Lowest level of a polyomino of 15 squares with repulsive walls

· · A · · ·
· B C · · ·
· · D E F G
H I J K L ·
· M N · · ·
· · O · · ·

In the union of these 15 unit squares, a particle has the energy ∫|∇ψ|² + ∮αψ², so that ∂ψ/∂n + αψ = 0 on the boundary. Here α = 2 on every wall. Bound the lowest eigenvalue λ, in the continuum. Which shared edges matter most to the lower bound?

Bounds are rounded outwards (lower ones down, upper ones up). Gaps and losses come from the printed bounds.

A constant ψ gives λ ≤ (2×26)/15 = 52/15. Along a straight run of squares, the energy per unit probability is at least the lowest level of an interval with the same length and end coefficients.

direction | runs | length | α at the ends | level ≥
along x | A, O | 1 | 2, 2 | 2.960
along x | BC, MN | 2 | 2, 2 | 1.159
along x | DEFG | 4 | 2, 2 | 0.399
along x | HIJKL | 5 | 2, 2 | 0.276
along y | ACDJNO | 6 | 2, 2 | 0.202
along y | B, G, H | 1 | 2, 2 | 2.960
along y | EK, FL, IM | 2 | 2, 2 | 1.159

No square's two runs are cheaper than J's, so slicing gives λ ≥ 0.478.

From above, try a piecewise bilinear ψ with these corner values:

 ·  ·  0  0  ·  ·  ·
 ·  1  2  1  ·  ·  ·
 ·  0  5  9  8  4  1
 1  4 10 20 17  6  1
 0  6 15 11  8  3  ·
 ·  3  6  4  ·  ·  ·
 ·  ·  0  1  ·  ·  ·

Summed over A to O, ∫|∇ψ|² = (16 + 76 + 220 + 714 + 628 + 568 + 106 + 132 + 420 + 274 + 540 + 636 + 468 + 442 + 132)/6 = 2686/3 and ∫ψ² = (28 + 178 + 754 + 4704 + 6874 + 3028 + 376 + 336 + 2964 + 7144 + 7326 + 2910 + 2250 + 3136 + 336)/36 = 10586/9. The integral of ψ² is 1712/3 where α = 2. So λ ≤ 9165/5293 ≤ 1.732.

Hersch's method gives each shared edge its own number p, and adds p∫ψ² over that edge to the energy on one side and −p∫ψ² on the other, which changes nothing in total. Each square then separates into intervals with these Robin coefficients at their ends (α at walls), and λ is at least the lowest square's level. The table gives each interval's two coefficients and its ground state, with rounded constants and coordinates measured within the square, and adds up the exact levels, each rounded down.

square | x ends: ground state | y ends: ground state | level ≥
A | (2, 2): cos(1.72x − 0.86) | (−1.27, 2): sinh(1.22(1−y) + 0.71) | 2.960 − 1.481 = 1.479
B | (2, −1.27): sinh(1.22x + 0.71) | (2, 2): cos(1.72y − 0.86) | −1.481 + 2.960 = 1.479
C | (1.27, 2): cos(1.58x − 0.68) | (−1.04, 1.27): sinh(1.01(1−y) + 1.1) | 2.494 − 1.018 = 1.476
D | (2, −0.01): sin(1.07x + 0.49) | (−0.31, 1.04): sin(0.571(1−y) + 0.50) | 1.145 + 0.326 = 1.471
E | (0.01, 0.44): cos(0.627x − 0.016) | (−0.06, 2): sin(1.04(1−y) + 0.48) | 0.393 + 1.071 = 1.464
F | (−0.44, 1.27): sin(0.460(1−x) + 0.35) | (0.07, 2): sin(1.12(1−y) + 0.51) | 0.211 + 1.258 = 1.469
G | (−1.27, 2): sinh(1.22(1−x) + 0.71) | (2, 2): cos(1.72y − 0.86) | −1.481 + 2.960 = 1.479
H | (2, −1.27): sinh(1.22x + 0.71) | (2, 2): cos(1.72y − 0.86) | −1.481 + 2.960 = 1.479
I | (1.27, −0.58): sinh(0.195x + 0.15) | (0.26, 2): sin(1.23(1−y) + 0.55) | −0.038 + 1.509 = 1.471
J | (0.58, 0.14): cos(0.800x − 0.63) | (0.6, 0.31): cos(0.911y − 0.58) | 0.640 + 0.829 = 1.469
K | (−0.14, 0.45): cos(0.473x + 0.29) | (2, 0.06): sin(1.12y + 0.51) | 0.223 + 1.244 = 1.467
L | (−0.45, 2): sin(0.651(1−x) + 0.31) | (2, −0.07): sin(1.03y + 0.47) | 0.424 + 1.056 = 1.480
M | (2, −0.29): sin(0.841x + 0.40) | (2, −0.26): sin(0.870y + 0.41) | 0.706 + 0.757 = 1.463
N | (0.29, 2): sin(1.24(1−x) + 0.56) | (1.27, −0.6): sinh(0.274y + 0.22) | 1.546 − 0.076 = 1.470
O | (2, 2): cos(1.72x − 0.86) | (2, −1.27): sinh(1.22y + 0.71) | 2.960 − 1.481 = 1.479

Hence λ ≥ 1.463, set by M. Subdividing tightens this. Each row below uses the optimal p on its grid for the lower bound, and Rayleigh–Ritz with piecewise biquadratic functions for the upper one. Graded parts grow as 1:3:5:… from both ends.

parts per side | numbers p | functions | lower | upper | gap/upper | time
1 | 17 | 87 | 1.470 | 1.516 | 3.0% | 6 ms
2 equal | 94 | 293 | 1.495 | 1.512 | 1.1% | 10 ms
4 graded | 428 | 1065 | 1.5050 | 1.5099 | 0.32% | 40 ms
8 graded | 1816 | 4049 | 1.5084 | 1.5098 | 0.093% | 0.2 s
16 graded | 7472 | 15777 | 1.50936 | 1.50970 | 0.023% | 0.6 s

The undivided squares give 1.470 with optimal p. Here one edge at a time is held at p = 0, a plain Neumann cut, and the others are re-optimized.

edge | size of its best p | λ ≥ | loss
C–D | 1.04 | 1.366 | 0.104
J–N | 0.60 | 1.385 | 0.085
I–J | 0.58 | 1.394 | 0.076
N–O | 1.27 | 1.397 | 0.073
H–I | 1.27 | 1.398 | 0.072
F–G | 1.27 | 1.399 | 0.071
B–C | 1.27 | 1.422 | 0.048
K–L | 0.45 | 1.431 | 0.039
E–F | 0.44 | 1.433 | 0.037
D–J | 0.31 | 1.435 | 0.035
A–C | 1.27 | 1.454 | 0.016
M–N | 0.29 | 1.457 | 0.013
I–M | 0.26 | 1.459 | 0.011
J–K | 0.14 | 1.461 | 0.009

No other edge costs more than the last row. The largest p, 1.27 at B–C (tied with four others), isn't the most needed: its two squares hold 2.6% of the best trial state, and those of C–D hold 14%.